Raising a lower bound with T1 and T2 operators, a few at a time: 8 electrons in 6 orbitals of ketene with its C2–O bond stretched to 1.30 Å

Ketene (C₂H₂O, SMILES C=C=O, with its heavy atoms numbered from the left), with its C2–O bond stretched from 1.16 to 1.30 Å. It lies in the yz plane. Bond lengths in Å: C1–C2 1.29. We keep 8 electrons in 6 delocalized RHF/6-31G orbitals, named by their main parts, and freeze the other 14. Filled in the mean field: 1 = sp(O), 2 = px(O) + πx(C1–C2), 3 = πy(C2–O), 4 = px(O) − πx(C1–C2). Empty: 5 = πy*(C2–O), 6 = πx*(C1–C2).

Let a_p and b_p remove an up and a down electron from orbital p, and E_pq = a_p†a_q + b_p†b_q. Then H = Σ h_pq E_pq + ½ Σ (pq|rs) (E_pq E_rs − δ_qr E_ps) is defined by these rounded integrals, with h_pq = h_qp and (pq|rs) = (qp|rs) = (rs|pq). Any others are set to zero. That can drop small repulsion integrals, apart from their mean field, which we add to h. With that and the rounding, this H is only a model of the active space. Energies are in millihartree.
h11 = −4699, h22 = −3808, h33 = −3985, h44 = −2868, h55 = −3145, h66 = −2523, h24 = −739, h26 = −153, h35 = 606, h46 = −618
(11|11) = 867, (11|22) = 558, (11|33) = 618, (11|44) = 374, (11|55) = 444, (11|66) = 316, (22|22) = 523, (22|33) = 509, (22|44) = 394, (22|55) = 456, (22|66) = 399, (33|33) = 595, (33|44) = 364, (33|55) = 489, (33|66) = 360, (44|44) = 407, (44|55) = 384, (44|66) = 416, (55|55) = 554, (55|66) = 448, (66|66) = 493
(12|12) = 72, (13|13) = 87, (14|14) = 42, (15|15) = 44, (16|16) = 18, (23|23) = 22, (24|24) = 138, (25|25) = 13, (26|26) = 77, (34|34) = 10, (35|35) = 143, (36|36) = 7, (45|45) = 9, (46|46) = 118, (56|56) = 17
(11|24) = 218, (11|26) = 87, (11|35) = −203, (11|46) = 139, (22|24) = 110, (22|26) = 12, (22|35) = −69, (22|46) = 106, (33|24) = 131, (33|26) = 22, (33|35) = −117, (33|46) = 114, (44|24) = −3, (44|26) = 15, (44|35) = −7, (44|46) = −11, (55|24) = 18, (55|26) = −48, (55|35) = 28, (55|46) = 86, (66|24) = −55, (66|26) = −47, (66|35) = 55, (66|46) = 5
(12|14) = 55, (12|16) = 33, (13|15) = −60, (14|16) = 27, (23|25) = −6, (23|34) = 11, (23|36) = 3, (23|45) = −11, (23|56) = −11, (24|26) = 58, (24|35) = −107, (24|46) = 73, (25|34) = −10, (25|36) = −9, (25|56) = −6, (26|35) = −71, (26|46) = −30, (34|36) = 6, (34|45) = −3, (35|46) = −29, (36|56) = 6, (45|56) = 9

E₀ is the lowest energy of this finite-basis H for 8 electrons with total spin 0. ⟨H⟩ is linear in the moments γ_pq = ⟨E_pq⟩ and Γ(pq|rs) = ⟨E_pq E_rs⟩ − δ_qr γ_ps, the spin-free one- and two-electron reduced density matrices (RDMs). As H is real, we can take the state to be real, with γ_pq = γ_qp and Γ(pq|rs) = Γ(rs|pq) = Γ(qp|sr). Minimizing ⟨H⟩ over all values of the moments that meet a chosen set of necessary conditions is a semidefinite program, and gives a lower bound (the variational 2-RDM method, or bootstrap).

Our operators are the excitations E_pq, the triplet excitations M_pq = √6 b_p†a_q, the singlet pairs S_pq = b_q a_p + b_p a_q, the triplet pairs T_pq = √6 a_q a_p, the hole pairs S† and T†, and c_p = √2 a_p and c†. The square roots only clear fractions. Averaging a state over all directions of its spin leaves γ and Γ unchanged, so we always do so, for trial states too. Then γ and Γ determine the averages of our operators' products, through ⟨a_p†a_q⟩ = γ_pq/2, ⟨a_p†b_r†b_s a_q⟩ = [2Γ(pq|rs) + Γ(ps|rq)]/6 and ⟨a_p†a_r†a_s a_q⟩ = [Γ(pq|rs) − Γ(ps|rq)]/6, and the same with a and b exchanged.

The N-representability conditions that we impose are:
- Sum rules, two for the number of electrons and one for the total spin: Σ γ_pp = 8, Σ_r Γ(pq|rr) = 7γ_pq and Σ_r Γ(pr|rq) = −2γ_pq.
- The square O†O has ⟨O†O⟩ ≥ 0 for every real combination O of the operators in a chosen basis, so that their moment matrix ⟨A†B⟩ is positive semidefinite. It has a block for each type of operator, and the constant 1 counts as type E. Complete blocks give the P (S, T), Q (S†, T†) and G (E, M) conditions.

For a cubic operator O, the three-body terms cancel in the anticommutator {O†, O} = O†O + OO†, which we take as its square. So ⟨{O†, O}⟩ ≥ 0 is one more condition on the same moments (Erdahl). Cubic operators in the basis get blocks of their own, with entries ⟨{A†, B}⟩. The blocks Ec and Ma hold the products E_pq c_r (spin 1/2) and M_pq a_r (spin 3/2), and if complete they give the T2 condition. Sc and Ta hold S_pq c_r (spin 1/2) and T_pq a_r (spin 3/2), and give T1. Not all are independent, as S_pq c_r + S_qr c_p + S_rp c_q = 0. As in the T2′ condition, block Ec can also take linear operators L′ and L″, through ⟨(O + L′)†(O + L′) + (O + L″)(O + L″)†⟩ ≥ 0. We still write this as ⟨{O†, O}⟩, counting L′ and L″ among O's terms and marking them, as in c1′ and c1″.

This H is small enough to diagonalize, so we do that first. To make a trial state, we take the main kets of the exact lowest state, and optimize and round their amplitudes. This trial state, which we don't normalize, gives an upper bound. In its kets, pq creates the singlet pair a_p†b_q† + a_q†b_p†, and pp creates a_p†b_p†.
ψ = 1000|11 22 33 44⟩ − 162|11 22 33 66⟩ − 152|11 22 44 55⟩ − 53|11 33 44 66⟩ − 47|11 24 33 66⟩ + 46|11 26 35 44⟩ + 45|11 22 35 44⟩ + 30|11 22 35 46⟩ − 22|11 26 44 55⟩ − 21|11 26 33 44⟩ + 20|11 22 55 66⟩ − 18|22 33 44 55⟩ − 15|11 22 46 55⟩ − 15|11 24 35 66⟩ + 14|11 24 55 66⟩ − 13|11 23 44 56⟩ − 12|11 33 44 55⟩ + 9|11 44 55 66⟩ + 7|11 22 34 56⟩ − 6|22 33 44 66⟩ − 4|11 22 44 66⟩ − 3|11 24 33 55⟩ + 3|11 26 33 55⟩ + 3|22 33 55 66⟩ + 2|11 22 35 66⟩ + 2|11 23 45 66⟩ + 2|11 33 55 66⟩ − 2|26 33 44 55⟩ + |22 35 44 66⟩ + |24 33 55 66⟩
Its energy is U ≈ −17868.004, and its correlation energy, counted from its first ket, is 66. The orbitals hold 2.00, 1.98, 1.93, 1.94, 0.07 and 0.08 electrons. By the gap we mean U minus the lower bound, and by a gain or loss a rise or fall of the lower bound. We also use E₀ to judge our progress and decide when to stop.

We start with every linear and quadratic operator in the basis. The bound is then −17869.339.

At each step we look for single operators or small groups that would rule out the current minimizer, and shortlist them, mainly by cheap estimates that use ψ. We try each candidate by solving again, and keep the one that raises the bound most per operator. Those that we show or work through are picked afterwards: the winner, and a sample that favours large gains and violations. Choices are made before rounding, and ties or very near ties are broken arbitrarily. Gains, losses and computed bounds follow from the rounded gaps, so a very small gain or loss shows as zero. Moments, matrix entries, weights and other diagnostics are each rounded from unrounded values, so they can disagree in the last digits, or show as zero when small. Numbers are computed in floating point unless they are called proved. Proved bounds are rounded outwards, and the windows between them come from the printed numbers, as do percentages. By the minimizer we mean the optimal moments, taken near their analytic centre if they aren't unique.

The dual solution is a certificate: it writes ⟨H⟩ as the bound plus nonnegative terms, such as weighted squares. A term's slack is its value in ψ, so the slacks add up to the gap and show where the bound, or ψ, falls short. In a tight certificate, an operator's square can therefore have a large weight only if the operator nearly annihilates ψ. A certificate's split into squares isn't unique, so squares that we quote in different places can come from different splits.

Step 1. The gap is 1.335. We try 24 candidates, and show 7.
Terms with most slack, taking at most one from each block: the square of E35 − 0.65 E26 + 0.41 E66 − 0.63 + … with weight 195 has 0.33; the square of T35† + 0.22 T26† + 0.17 T46† + 0.08 T24† with weight 89 has 0.16; the square of M46 − 0.66 M26 − 0.53 M44 − 0.29 M55 + … with weight 41 has 0.13.
Gains from some candidates: M22a3, M43a4, M53a5 and M64a5 → 0.040; M24a5, M32a4, M44a5, M52a6 and M54a6 → 0.107; M42a6, M44a6 and M64a6 → 0.004; S24c5, S26c3, S44c5, S46c3 and S55c3 → 0.092; S24c5, S26c3, S46c3 and S55c3 → 0.070; S26c3, S44c5, S46c3 and S55c3 → 0.064; S26c3, S46c3 and S55c3 → 0.054.
A larger group can help where its members can't. So when progress is slow, we may also add many of a block's operators at once, and repeatedly drop those that the certificate needs least. Of the groups along the way that are small enough for one step (never over 14) and keep over 15% of the gain that the pruning starts with, we take the one that gains most per operator. Blocks that are hardly violated or lack fewer than four operators are left out. A dash means that the operators added gain too little to be worth pruning, or that pruning left no such group. In blocks Ec, Ma and Sc the pruning starts from only 64 of the missing operators.
block | lowest eigenvalue if complete | missing operators | gain from all | group left by pruning | its gain | per operator
Ec | −0.022 | 228 | 1.284 | E22c2, E22c4, E26c6, E33c4, E33c6, E35c6, E36c3, E44c2, E46c6, E55c4, E66c2, E66c4, c2′, c4′ | 0.116 | 0.0083
Ma | −0.026 | 90 | 0.822 | M22a6, M23a5, M34a5, M35a6, M42a6, M55a6, M62a4 | 0.186 | 0.027
Sc | −0.029 | 90 | 0.590 | S22c3, S22c4, S22c5, S26c5, S36c5, S44c2, S44c3, S44c5, S46c2, S46c5, S55c4, S56c3, S66c2, S66c3 | 0.177 | 0.013
We keep M22a6, M23a5, M34a5, M35a6, M42a6, M55a6 and M62a4.

If a square averages to −v at the minimizer, forcing it up to zero should raise the bound by about kv²/2, where k is its stiffness. A new operator often gains more than that, since it allows other squares too. One extra solve gives the stiffness of every square: 1/k = gᵀ(∇²Φ)⁻¹g, where g is the gradient of that average with respect to the independent moments, and Φ = −μ Σ log det is the interior-point solver's barrier, summed over the blocks and scalar inequalities, at the central path's point with μ = gap/200.

Step 2. The gap is 1.149. We try 26 candidates, and show 9.
Slack in each block or other part of the certificate, leaving out any that rounds to zero: E 0.43, M 0.11, S 0.09, S† 0.20, T† 0.25, Ma 0.07.
The minimizer has γ55 = 0.070 (0.066 in ψ). For A = S55c3 and B = S46c3,
⟨{A†, A}⟩ = 8 − 4γ33 − 8γ55 + 4Γ(33|55) + 4Γ(55|55) = 0.00272
⟨{A†, B}⟩ = 4Γ(45|65) = −0.0119, ⟨{B†, B}⟩ = 4 − 2γ33 − 2γ44 − 2γ66 + Γ(33|44) + Γ(33|66) + 2Γ(44|66) + 2Γ(46|64) = 0.0443
So O = A + 0.3B has ⟨{O†, O}⟩ = −0.00043, against 0.0081 in ψ.
Adding S46c3 and S55c3 would give the enlarged matrix the lowest eigenvalue −0.00044, whose eigenvector's square has stiffness 1900, which suggests a gain of less than 0.001. They gain 0.000.
Other candidates:
add | lowest eigenvector of the enlarged matrix | eigenvalue −v | eigenvector's square in ψ | k | kv²/2 | gain
M32a5 | 0.7 M42a6 − 0.6 M23a5 − 0.3 M22a6 − 0.2 M32a5 + … | −0.0024 | 0.00095 | 15000 | 0.043 | 0.071
M42a4 | 0.8 M22a6 − 0.4 M42a6 − 0.4 M55a6 − 0.2 M42a4 + … | −0.00041 | 0.0013 | 50000 | 0.004 | 0.013
M44a6 | 0.8 M44a6 + 0.5 M42a6 + 0.1 M22a6 − 0.1 M62a4 + … | −0.0013 | 0.00085 | 7700 | 0.007 | 0.015
M52a3 | 0.7 M23a5 − 0.6 M42a6 + 0.3 M22a6 + 0.03 M52a3 + … | −0.0023 | 0.00090 | 19000 | 0.050 | 0.095
M52a5 | 0.7 M42a6 − 0.6 M22a6 + 0.3 M55a6 − 0.2 M52a5 + … | −0.00076 | 0.0021 | 14000 | 0.004 | 0.009
M53a6 | 0.7 M23a5 − 0.5 M42a6 + 0.4 M22a6 + 0.08 M53a6 + … | −0.0011 | 0.0010 | 27000 | 0.016 | 0.036
M63a5 | 0.9 M63a5 + 0.3 M23a5 − 0.3 M22a6 + 0.2 M42a6 + … | −0.0015 | 0.0030 | 5500 | 0.006 | 0.005
S26c3, S46c3, S55c3 | 0.9 S55c3 + 0.4 S46c3 − 0.2 S26c3 | −0.0074 | 0.0070 | 1800 | 0.049 | 0.049
We keep M52a3, which takes two electrons from px(O) + πx(C1–C2) and πy(C2–O) and puts one into πy*(C2–O). To see why M23a5 and M52a3 go together, note that M23a5|11 33 44 55⟩ = M52a3|11 22 33 44⟩. These kets have amplitudes −12 and 1000 in ψ, so they cancel in M23a5 + 0.012 M52a3. Its square averages to 0.00049 in ψ, against 0.0013 for M23a5 alone. The new certificate has M52a3 in the square of M42a6 − 0.9 M23a5 − 0.84 M22a6 + 0.25 M55a6 − 0.024 M52a3 + …, with weight 31, and its cross terms with M52a3 supply −2.9 of the coefficient −18 of Γ(25|36) in ⟨H⟩.

Step 3. The gap is 1.054. We try 35 candidates, and show 5.
Gains from some candidates: M32a3 → 0.004; M32a4, M52a6 and M54a6 → 0.003; M53a6 → 0.025; M53a6 and M63a5 → 0.036; S26c3, S46c3 and S55c3 → 0.037.
We again add many operators at once and prune them. In blocks Ec, Ma and Sc the pruning starts from only 64 of the missing operators.
block | lowest eigenvalue if complete | missing operators | gain from all | group left by pruning | its gain | per operator
Ec | −0.016 | 228 | 1.003 | – | – | –
Ma | −0.022 | 82 | 0.541 | M22a5, M23a6, M32a4, M44a5, M44a6, M52a6, M54a6, M64a6 | 0.116 | 0.015
Sc | −0.025 | 90 | 0.354 | S22c4, S22c6, S33c2, S33c4, S44c2, S44c6, S46c2, S55c2, S55c4, S66c2, S66c4 | 0.115 | 0.010
We keep M53a6, which takes two electrons from πy(C2–O) and πx*(C1–C2) and puts one into πy*(C2–O).

Step 4. The gap is 1.029. We try 38 candidates, and show 8.
The minimizer has γ55 = 0.070 (0.066 in ψ). For A = S55c3 and B = S46c3,
⟨{A†, A}⟩ = 8 − 4γ33 − 8γ55 + 4Γ(33|55) + 4Γ(55|55) = 0.0035
⟨{A†, B}⟩ = 4Γ(45|65) = −0.0149, ⟨{B†, B}⟩ = 4 − 2γ33 − 2γ44 − 2γ66 + Γ(33|44) + Γ(33|66) + 2Γ(44|66) + 2Γ(46|64) = 0.044
So O = A + 0.3B has ⟨{O†, O}⟩ = −0.0015, against 0.0081 in ψ.
Adding S46c3 and S55c3 would give eigenvalue −0.0014 and stiffness 2000, so we expect 0.002. They gain 0.002, though neither helps alone.
Other candidates:
add | eigenvector | −v | in ψ | k | kv²/2 | gain
M24a5, M32a4, M44a5, M52a6, M54a6 | 0.7 M54a6 − 0.6 M44a5 + 0.3 M32a4 − 0.3 M52a6 + … | −0.010 | 0.0040 | 1900 | 0.10 | 0.091
M42a4 | 0.8 M22a6 − 0.4 M42a6 − 0.3 M42a4 − 0.3 M55a6 + … | −0.00058 | 0.00069 | 32000 | 0.005 | 0.015
M43a5, M52a5, M63a5 | 0.7 M63a5 + 0.5 M23a5 − 0.4 M43a5 − 0.2 M52a5 + … | −0.0034 | 0.0032 | 4000 | 0.023 | 0.038
M43a5, M63a5 | 0.8 M63a5 − 0.4 M43a5 + 0.3 M23a5 − 0.1 M42a6 + … | −0.0028 | 0.0024 | 6700 | 0.026 | 0.036
S24c5, S26c3, S44c5, S46c3, S55c3 | 0.7 S55c3 + 0.6 S46c3 + 0.2 S24c5 − 0.2 S26c3 + … | −0.014 | 0.0043 | 900 | 0.088 | 0.059
S26c3, S44c5, S46c3, S55c3 | 0.8 S55c3 + 0.5 S46c3 − 0.2 S26c3 + 0.08 S44c5 | −0.0088 | 0.0073 | 1100 | 0.043 | 0.040
S44c5, S46c3, S55c3 | 0.9 S55c3 + 0.4 S46c3 + 0.07 S44c5 | −0.0035 | 0.0094 | 1300 | 0.008 | 0.009
We keep M24a5, M32a4, M44a5, M52a6 and M54a6.

Step 5. The gap is 0.938. We try 39 candidates, and show 8.
(a) For A = M44a6, B = M64a6 and C = M62a4,
⟨{A†, A}⟩ = 3γ44 − 3Γ(44|44) − Γ(44|66) − 2Γ(46|64) = 0.0132
⟨{A†, B}⟩ = 3γ46 − 3Γ(44|46) − 3Γ(46|66) = −0.0073, ⟨{B†, B}⟩ = 3γ66 − Γ(44|66) − 2Γ(46|64) − 3Γ(66|66) = 0.037
⟨{A†, C}⟩ = 3Γ(26|46) = 0.261, ⟨{B†, C}⟩ = Γ(24|46) − Γ(26|44) + 3Γ(26|66) = 0.081, ⟨{C†, C}⟩ = 3γ66 + Γ(22|44) − 2Γ(22|66) − Γ(24|42) − Γ(26|62) − 2Γ(44|66) − Γ(46|64) = 5.71
So O = A + 0.3B − 0.05C has ⟨{O†, O}⟩ = −0.0021, against 0.00076 in ψ.
Adding M44a6 and M64a6 would give eigenvalue −0.0030 and stiffness 5500, so we expect 0.025. They gain 0.037, and separately they gain 0.010 and 0.001.
(b) For A = M44a6, B = M64a6, C = M62a4 and D = M32a5,
⟨{A†, A}⟩ = 3γ44 − 3Γ(44|44) − Γ(44|66) − 2Γ(46|64) = 0.0132
⟨{A†, B}⟩ = 3γ46 − 3Γ(44|46) − 3Γ(46|66) = −0.0073, ⟨{B†, B}⟩ = 3γ66 − Γ(44|66) − 2Γ(46|64) − 3Γ(66|66) = 0.037
⟨{A†, C}⟩ = 3Γ(26|46) = 0.261, ⟨{B†, C}⟩ = Γ(24|46) − Γ(26|44) + 3Γ(26|66) = 0.081, ⟨{C†, C}⟩ = 3γ66 + Γ(22|44) − 2Γ(22|66) − Γ(24|42) − Γ(26|62) − 2Γ(44|66) − Γ(46|64) = 5.71
⟨{A†, D}⟩ = 0, ⟨{B†, D}⟩ = 0, ⟨{C†, D}⟩ = −Γ(35|46) − 2Γ(36|45) = 0.06, ⟨{D†, D}⟩ = 3γ33 − 2Γ(22|33) + Γ(22|55) − Γ(23|32) − Γ(25|52) − 2Γ(33|55) − Γ(35|53) = 0.18
So O = A + 0.3B − 0.05C + 0.02D has ⟨{O†, O}⟩ = −0.0022, against 0.00074 in ψ.
Adding M32a5, M44a6 and M64a6 would give eigenvalue −0.0034 and stiffness 3700, so we expect 0.021. They gain 0.040, and separately they gain 0.005, 0.010 and 0.001.
Gains from other candidates: M24a6 → 0.006; M33a5 and M43a4 → 0.008; M33a5 and M65a6 → 0.009; M42a4 → 0.015; M43a6 → 0.003; M63a5 → 0.012.
We keep M44a6 and M64a6. The new certificate has M64a6 in the square of M44a6 − 0.37 M22a6 + 0.31 M64a6 + 0.2 M55a6 + …, with weight 20.

Step 6. The gap is 0.901. We try 30 candidates, and show 8.
The minimizer has Γ(44|55) = 0.131 (0.125 in ψ) and Γ(26|53) = −0.0420 (−0.0396 in ψ; coefficient −142 in ⟨H⟩, counting every term with this moment). For A = M54a6, B = M32a4, C = M52a6 and D = M45a6,
⟨{A†, A}⟩ = 3γ55 − 2Γ(44|55) + Γ(44|66) − Γ(45|54) − Γ(46|64) − 2Γ(55|66) − Γ(56|65) = 0.04067
⟨{A†, B}⟩ = Γ(23|56) + 2Γ(26|53) = −0.05096, ⟨{B†, B}⟩ = 3γ33 − 2Γ(22|33) + Γ(22|44) − Γ(23|32) − Γ(24|42) − 2Γ(33|44) − Γ(34|43) = 0.1681
⟨{A†, C}⟩ = −2Γ(24|55) + Γ(24|66) − Γ(25|54) − Γ(26|64) = 0.04757, ⟨{B†, C}⟩ = −Γ(34|65) − 2Γ(35|64) = 0.0467, ⟨{C†, C}⟩ = 3γ55 − 2Γ(22|55) + Γ(22|66) − Γ(25|52) − Γ(26|62) − 2Γ(55|66) − Γ(56|65) = 0.1661
⟨{A†, D}⟩ = −3Γ(45|45) = 0.060, ⟨{B†, D}⟩ = 0, ⟨{C†, D}⟩ = −3Γ(25|45) = −0.022, ⟨{D†, D}⟩ = 3γ44 − 2Γ(44|55) − 2Γ(44|66) − Γ(45|54) − Γ(46|64) + Γ(55|66) − Γ(56|65) = 5.57
So O = A + 0.4B − 0.4C − 0.01D has ⟨{O†, O}⟩ = −0.00045, against 0.0034 in ψ.
Adding M45a6 would give eigenvalue −0.00057 and stiffness 33000, so we expect 0.005. It gains 0.009.
Other candidates:
add | eigenvector | −v | in ψ | k | kv²/2 | gain
M22a4 | 0.8 M22a6 − 0.3 M22a4 − 0.3 M55a6 + 0.3 M44a6 + … | −0.00036 | 0.00062 | 19000 | 0.001 | 0.003
M23a4 | 0.8 M54a6 + 0.3 M32a4 − 0.3 M52a6 + 0.09 M23a4 + … | −0.00024 | 0.0023 | 59000 | 0.002 | 0.004
M24a6 | 0.6 M24a6 − 0.4 M44a6 + 0.4 M22a6 + 0.4 M42a6 + … | −0.00074 | 0.00076 | 10000 | 0.003 | 0.004
M32a5, M52a5, M53a4 | 0.7 M32a5 + 0.6 M55a6 + 0.3 M34a5 − 0.3 M52a5 + … | −0.0020 | 0.00074 | 20000 | 0.040 | 0.101
M32a6 | 0.8 M54a6 − 0.3 M52a6 + 0.3 M32a4 + 0.3 M32a6 + … | −0.00032 | 0.0027 | 40000 | 0.002 | 0.005
M42a4 | 0.6 M42a4 − 0.6 M22a6 + 0.3 M42a6 + 0.2 M55a6 + … | −0.00068 | 0.00053 | 26000 | 0.006 | 0.007
M63a5 | 0.7 M63a5 + 0.6 M23a5 − 0.3 M42a6 + 0.09 M44a6 + … | −0.00079 | 0.0015 | 9100 | 0.003 | 0.012
We keep M32a5, M52a5 and M53a4.

Step 7. The gap is 0.800. We try 35 candidates, and show 9.
Terms with most slack: the square of E35 − 0.74 E26 + 0.43 E66 − 0.53 + … with weight 179 has 0.31.
The minimizer has Γ(33|66) = 0.145 (0.141 in ψ) and γ26 = −0.0222 (−0.0202 in ψ; coefficient −306 in ⟨H⟩). For A = M63a5, B = M23a5, C = M53a6 and D = M35a6,
⟨{A†, A}⟩ = 3γ66 + Γ(33|55) − 2Γ(33|66) − Γ(35|53) − Γ(36|63) − 2Γ(55|66) − Γ(56|65) = 0.00040
⟨{A†, B}⟩ = 3γ26 − Γ(23|36) − Γ(25|56) − 2Γ(26|33) − 2Γ(26|55) = −0.0007, ⟨{B†, B}⟩ = 3γ22 − 2Γ(22|33) − 2Γ(22|55) − Γ(23|32) − Γ(25|52) + Γ(33|55) − Γ(35|53) = 0.0011
⟨{A†, C}⟩ = −3Γ(56|56) = −0.0148, ⟨{B†, C}⟩ = −3Γ(25|65) = −0.004, ⟨{C†, C}⟩ = 3γ55 − 2Γ(33|55) + Γ(33|66) − Γ(35|53) − Γ(36|63) − 2Γ(55|66) − Γ(56|65) = 0.33
⟨{A†, D}⟩ = 3Γ(36|36) = 0.001, ⟨{B†, D}⟩ = 3Γ(23|63) = 0.00, ⟨{C†, D}⟩ = −3Γ(35|35) = 0.88, ⟨{D†, D}⟩ = 3γ33 − 2Γ(33|55) − 2Γ(33|66) − Γ(35|53) − Γ(36|63) + Γ(55|66) − Γ(56|65) = 5.55
So O = A + 0.4B + 0.09C − 0.01D has ⟨{O†, O}⟩ = −0.0013, against 0.0031 in ψ.
Adding M63a5 would give eigenvalue −0.0017 and stiffness 5100, so we expect 0.007. It gains 0.018.
Other candidates:
add | eigenvector | −v | in ψ | k | kv²/2 | gain
E11c6, E16c1 | 0.9 E16c1 + 0.4 E11c6 | −0.00012 | <0.000001 | 290000 | 0.002 | 0.003
M23a4 | 0.8 M54a6 − 0.4 M44a5 + 0.3 M32a4 + 0.1 M23a4 + … | −0.00035 | 0.0025 | 42000 | 0.003 | 0.004
M32a3 | 0.7 M42a6 − 0.5 M23a5 − 0.4 M22a6 − 0.3 M32a3 + … | −0.00019 | 0.00036 | 61000 | 0.001 | 0.005
M32a6 | 0.8 M54a6 + 0.4 M32a6 − 0.3 M52a6 − 0.3 M44a5 + … | −0.00032 | 0.0033 | 15000 | 0.001 | 0.002
M42a4 | 0.6 M42a4 + 0.4 M42a6 − 0.4 M22a6 − 0.4 M32a5 + … | −0.00060 | 0.00037 | 15000 | 0.003 | 0.009
M42a5, M65a6 | 0.6 M54a6 − 0.5 M44a5 + 0.3 M42a5 + 0.3 M32a4 + … | −0.0021 | 0.0021 | 4300 | 0.009 | 0.011
M45a6 | 0.8 M54a6 + 0.3 M32a4 − 0.3 M52a6 − 0.012 M45a6 + … | −0.00077 | 0.0031 | 26000 | 0.008 | 0.009
M53a5 | 0.8 M54a6 + 0.3 M32a4 − 0.3 M52a6 + 0.2 M53a5 + … | −0.00019 | 0.0023 | 57000 | 0.001 | 0.002
We keep M63a5, which takes two electrons from πy(C2–O) and πy*(C2–O) and puts one into πx*(C1–C2). Since M63a5 takes an electron from the nearly empty πy*(C2–O), and its adjoint puts an electron into the nearly full πy(C2–O), both nearly annihilate ψ, and its square averages to only 0.0029 there. The new certificate has M63a5 in the square of M23a5 + 0.72 M63a5 + 0.4 M44a6 − 0.39 M42a6 + …, with weight 16, and its cross terms with M63a5 supply −46 of the coefficient −96 of Γ(26|55) in ⟨H⟩.

Step 8. The gap is 0.782. We try 36 candidates, and show 6.
Slack by part: E 0.42, M 0.04, S 0.03, S† 0.08, T† 0.09, Ma 0.12.
Gains from some candidates: E11c6 and E16c1 → 0.001; M33a5 → 0.002; M42a5 → 0.008; M42a5 and M65a6 → 0.011; M43a5 → 0.008; M54a5 → 0.011.
We again add many operators at once and prune them. In blocks Ec, Ma and Sc the pruning starts from only 64 of the missing operators.
block | lowest eigenvalue if complete | missing operators | gain from all | group left by pruning | its gain | per operator
Ec | −0.0060 | 228 | 0.731 | – | – | –
Ma | −0.0042 | 70 | 0.269 | M22a5, M23a4, M23a6, M34a6, M42a3, M42a5, M52a4, M62a3, M62a5, M63a4, M64a5, M65a6 | 0.124 | 0.010
Sc | −0.0046 | 90 | 0.189 | S22c4, S22c6, S26c4, S44c2, S44c6, S46c2, S66c2, S66c4 | 0.045 | 0.0056
We keep M54a5, which takes two electrons from px(O) − πx(C1–C2) and πy*(C2–O) and puts one into πy*(C2–O).

Step 9. The gap is 0.771. We try 37 candidates, and show 7.
add | eigenvector | −v | in ψ | k | kv²/2 | gain
E11c6, E16c1 | 0.9 E16c1 + 0.4 E11c6 | −0.00010 | <0.000001 | 290000 | 0.001 | 0.002
M32a3 | 0.7 M23a5 − 0.4 M42a6 + 0.3 M32a3 + 0.3 M63a5 + … | −0.00022 | 0.00036 | 110000 | 0.003 | 0.007
M32a6 | 0.8 M54a6 − 0.3 M44a5 − 0.3 M52a6 + 0.3 M32a6 + … | −0.00021 | 0.0030 | 24000 | 0.001 | 0.001
M33a5 | 0.8 M54a6 − 0.4 M44a5 + 0.3 M32a4 + 0.2 M33a5 + … | −0.00015 | 0.0025 | 55000 | 0.001 | 0.002
M42a4 | 0.6 M42a4 − 0.4 M64a6 − 0.4 M23a5 + 0.3 M42a6 + … | −0.00080 | 0.00029 | 22000 | 0.007 | 0.017
M42a5 | 0.7 M54a6 − 0.5 M44a5 + 0.3 M32a4 + 0.2 M42a5 + … | −0.0010 | 0.0026 | 12000 | 0.006 | 0.009
M42a5, M65a6 | 0.6 M54a6 − 0.5 M44a5 + 0.3 M42a5 + 0.3 M24a5 + … | −0.0023 | 0.0021 | 4400 | 0.012 | 0.013
We keep M42a4, which takes two electrons from px(O) + πx(C1–C2) and px(O) − πx(C1–C2) and puts one into px(O) − πx(C1–C2).

Step 10. The gap is 0.754. We try 38 candidates, and show 6.
Gains from some candidates: E11c6 and E16c1 → 0.002; M11a5 → 0.002; M33a5 → 0.001; M42a5 → 0.011; M42a5 and M65a6 → 0.016; M65a6 → 0.002.
We again add many operators at once and prune them. In blocks Ec, Ma and Sc the pruning starts from only 64 of the missing operators.
block | lowest eigenvalue if complete | missing operators | gain from all | group left by pruning | its gain | per operator
Ec | −0.0059 | 228 | 0.703 | – | – | –
Ma | −0.0045 | 68 | 0.241 | M22a5, M23a6, M25a6, M32a6, M34a6, M42a5, M45a6, M52a4, M62a3, M62a5, M63a4, M64a5, M65a6 | 0.144 | 0.011
Sc | −0.0045 | 90 | 0.183 | S22c4, S22c6, S26c4, S44c2, S44c6, S46c2, S66c2, S66c4 | 0.060 | 0.0075
We keep M22a5, M23a6, M25a6, M32a6, M34a6, M42a5, M45a6, M52a4, M62a3, M62a5, M63a4, M64a5 and M65a6.

Step 11. The gap is 0.610. We try 26 candidates, and show 6.
add | eigenvector | −v | in ψ | k | kv²/2 | gain
M22a3 | 0.8 M65a6 − 0.4 M42a5 − 0.2 M22a5 + 0.1 M22a3 + … | −0.00014 | 0.00028 | 220000 | 0.002 | 0.004
M22a4 | 0.5 M32a5 + 0.5 M55a6 − 0.4 M64a6 + 0.3 M22a4 + … | −0.00058 | 0.00041 | 22000 | 0.004 | 0.005
M33a4 | 0.5 M32a5 + 0.5 M55a6 − 0.3 M33a4 + 0.3 M54a5 + … | −0.00063 | 0.00042 | 19000 | 0.004 | 0.005
M43a4 | 0.8 M65a6 − 0.5 M42a5 − 0.2 M24a5 + 0.2 M43a4 + … | −0.00030 | 0.00034 | 160000 | 0.007 | 0.011
M43a5 | 0.5 M43a5 − 0.5 M42a6 + 0.5 M23a5 − 0.4 M63a5 + … | −0.00056 | 0.00071 | 38000 | 0.006 | 0.015
M43a6 | 0.9 M65a6 − 0.3 M23a6 − 0.2 M43a6 + 0.2 M22a5 + … | −0.00068 | 0.00014 | 30000 | 0.007 | 0.009
We keep M43a5, which takes two electrons from πy(C2–O) and πy*(C2–O) and puts one into px(O) − πx(C1–C2). Since M43a5 puts an electron into the nearly full px(O) − πx(C1–C2), and its adjoint puts an electron into the nearly full πy(C2–O), both nearly annihilate ψ, and its square averages to only 0.0013 there. The new certificate has M43a5 in the square of M42a6 − 0.83 M23a5 − 0.75 M22a6 − 0.46 M43a5 + …, with weight 26.

Step 12. The gap is 0.595. We try 21 candidates, and show 6.
Terms with most slack: the square of E35 − 0.64 E26 + 0.38 E66 − 0.36 E24 + … with weight 189 has 0.30.
add | eigenvector | −v | in ψ | k | kv²/2 | gain
M11a6 | 0.7 M11a6 + 0.5 M22a6 − 0.4 M44a6 − 0.2 M64a6 + … | −0.000085 | 0.00010 | 140000 | 0.001 | 0.001
M22a4 | 0.5 M64a6 − 0.4 M55a6 − 0.4 M32a5 − 0.3 M22a4 + … | −0.00076 | 0.00038 | 20000 | 0.006 | 0.011
M24a6 | 0.6 M24a6 + 0.5 M22a6 − 0.4 M44a6 − 0.3 M64a6 + … | −0.00082 | 0.00023 | 22000 | 0.007 | 0.015
M33a4 | 0.4 M55a6 + 0.4 M32a5 − 0.4 M33a4 + 0.3 M54a5 + … | −0.00087 | 0.00043 | 16000 | 0.006 | 0.011
M42a3 | 0.7 M65a6 − 0.5 M42a5 − 0.3 M34a6 − 0.05 M42a3 + … | −0.00017 | 0.00041 | 220000 | 0.003 | 0.006
M43a4 | 0.8 M65a6 − 0.5 M42a5 − 0.2 M24a5 + 0.2 M43a4 + … | −0.00030 | 0.00029 | 140000 | 0.006 | 0.010
We keep M24a6, which takes two electrons from px(O) − πx(C1–C2) and πx*(C1–C2) and puts one into px(O) + πx(C1–C2).

Step 13. The gap is 0.580. We try 24 candidates, and show 10.
Slack by part: E 0.34, M 0.02, S 0.02, S† 0.04, T† 0.05, Ma 0.11.
add | eigenvector | −v | in ψ | k | kv²/2 | gain
E11c6, E16c1 | 0.9 E16c1 + 0.4 E11c6 | −0.000028 | 0 | 190000 | <0.001 | 0.000
M11a5 | 0.7 M11a5 + 0.5 M65a6 − 0.3 M42a5 − 0.2 M23a6 + … | −0.000060 | 0.00023 | 68000 | <0.001 | 0.001
M11a6 | 0.7 M11a6 + 0.6 M22a6 − 0.3 M44a6 − 0.2 M42a6 + … | −0.00012 | 0.00016 | 160000 | 0.001 | 0.002
M22a3 | 0.7 M65a6 − 0.5 M42a5 − 0.3 M34a6 + 0.1 M22a3 + … | −0.00016 | 0.00027 | 150000 | 0.002 | 0.005
M22a4 | 0.5 M55a6 + 0.4 M32a5 − 0.4 M64a6 + 0.3 M22a4 + … | −0.00073 | 0.00044 | 20000 | 0.005 | 0.007
M23a4, M33a5, M43a4 | 0.6 M33a5 + 0.4 M65a6 + 0.4 M43a4 + 0.4 M23a4 + … | −0.0010 | 0.00041 | 13000 | 0.007 | 0.015
M23a4, M43a4, M43a6 | 0.5 M22a5 − 0.4 M23a4 − 0.4 M43a4 + 0.3 M42a5 + … | −0.0010 | 0.00032 | 28000 | 0.014 | 0.024
M33a4 | 0.5 M55a6 + 0.4 M32a5 − 0.4 M33a4 + 0.3 M54a5 + … | −0.00080 | 0.00048 | 17000 | 0.005 | 0.007
M43a4 | 0.8 M65a6 − 0.5 M42a5 − 0.2 M24a5 + 0.2 M43a4 + … | −0.00031 | 0.00031 | 140000 | 0.007 | 0.011
M62a6 | 0.6 M23a5 − 0.5 M42a6 + 0.3 M63a5 − 0.3 M62a6 + … | −0.00020 | 0.00030 | 130000 | 0.003 | 0.007
We keep M43a4, which takes two electrons from πy(C2–O) and px(O) − πx(C1–C2) and puts one into px(O) − πx(C1–C2).

At step 11 we also tried adding many operators at once and pruning them, but got no better small group. With 38 operators added, the bound is −17868.573 and the gap is 0.569. We stop here, after trying two more steps and undoing them, because they gain little per operator. The first one's best candidate, M62a6, would gain only 0.007. Adding many operators at once and pruning them gives no better small group.

To judge what completing one block would gain, we can add up kv²/2 over the negative eigenvectors that it would have at the last minimizer:
block | lowest eigenvalue | Σ kv²/2 | gain
Ec | −0.0041 | 0.65 | 0.518
Ma | −0.0023 | 0.052 | 0.056
Sc | −0.0037 | 0.10 | 0.067
Ta | 0 | 0 | 0.000
Completing every cubic block would leave a gap of 0.050.

To see which of the first 12 choices still matter, we take each out of the final basis in turn:
operators | gain when added | loss if removed now
M22a6, M23a5, M34a5, M35a6, M42a6, M55a6, M62a4 | 0.186 | 0.339
M52a3 | 0.095 | 0.072
M53a6 | 0.025 | 0.010
M24a5, M32a4, M44a5, M52a6, M54a6 | 0.091 | 0.195
M44a6, M64a6 | 0.037 | 0.080
M32a5, M52a5, M53a4 | 0.101 | 0.071
M63a5 | 0.018 | 0.013
M54a5 | 0.011 | 0.012
M42a4 | 0.017 | 0.027
M22a5, M23a6, M25a6, M32a6, M34a6, M42a5, M45a6, M52a4, M62a3, M62a5, M63a4, M64a5, M65a6 | 0.144 | 0.157
M43a5 | 0.015 | 0.023
M24a6 | 0.015 | 0.016

A cheaper search takes the candidate with the highest score per operator at each step, without trying the others. Let −v be the lowest eigenvalue that the candidate's block would have at the minimizer, and s the average in ψ of that eigenvector's square. To offset the factors √6, we divide the violations in blocks Ma and Ta by 1.5 before comparing them. From the same start, each score picks up to 14 operators, and stops sooner if it finds no candidate that fits. These are its picks, and the gap after each:
By the violation v: S26c3, S44c5, S46c3 and S55c3 → 1.271; S24c5 → 1.243; S33c5 → 1.231; S22c4, S44c2, S46c2 and S66c2 → 1.165; S22c5 → 1.152; M53a5 and M62a5 → 1.135; M64a5 → 1.114.
By the relative violation v/(v + s): M11a4 → 1.335; M63a5 → 1.320; M11a6 → 1.320; M53a6 → 1.310; M43a5 → 1.301; M22a3 and M53a5 → 1.296; M64a5 → 1.266; M23a4 → 1.255; M23a5 and M32a5 → 1.251; M11a2 → 1.251; M32a3 → 1.242; M33a6 → 1.232.
By their product v²/(v + s): S26c3, S44c5, S46c3 and S55c3 → 1.271; S24c5 → 1.243; S22c4, S44c2, S46c2 and S66c2 → 1.168; M53a5 and M62a5 → 1.148; M64a5 → 1.125; S11c3 → 1.110; S22c3 → 1.095.
By the estimate kv²/2, capped at gap × v/(v + s): S26c3, S46c3 and S55c3 → 1.281; S24c5 and S44c5 → 1.243; S22c4, S44c2, S46c2 and S66c2 → 1.168; S22c5 → 1.152; M53a5, M62a5 and M64a5 → 1.115; S22c6 → 1.097.
The search above, which also tried larger groups, and added many operators at once and pruned them, left 0.938 after 14 operators.

The sum-of-squares certificate for the conditions that we chose, rounded to rational numbers and verified in exact arithmetic, proves E₀ ≥ −17868.573. These are some of its main squares:
weight | operator | slack
196 | E35 − 0.64 E26 − 0.35 E24 + 0.34 E66 + … | 0.28
45 | M23a5 − 0.89 M42a6 + 0.56 M22a6 − 0.36 M42a4 + … | 0.01
39 | M32a5 + 0.72 M55a6 + 0.59 M44a6 + 0.44 M22a6 + … | 0.03
35 | M65a6 − 0.65 M42a5 + 0.39 M44a5 − 0.34 M23a6 + … | 0.02
23 | M34a6 − 0.51 M32a6 + 0.38 M22a5 + 0.35 M44a5 + … | 0.01
13 | M22a6 − 0.89 M44a6 + 0.61 M43a5 − 0.58 M63a5 + … | 0.02

With the trial state, we have proved −17868.573 ≤ E₀ ≤ −17868.003, a window of 0.570, or 0.86% of ψ's correlation energy. Our earlier diagonalization gave E₀ ≈ −17868.030, so the lower bound is off by 0.543 and the upper by 0.027.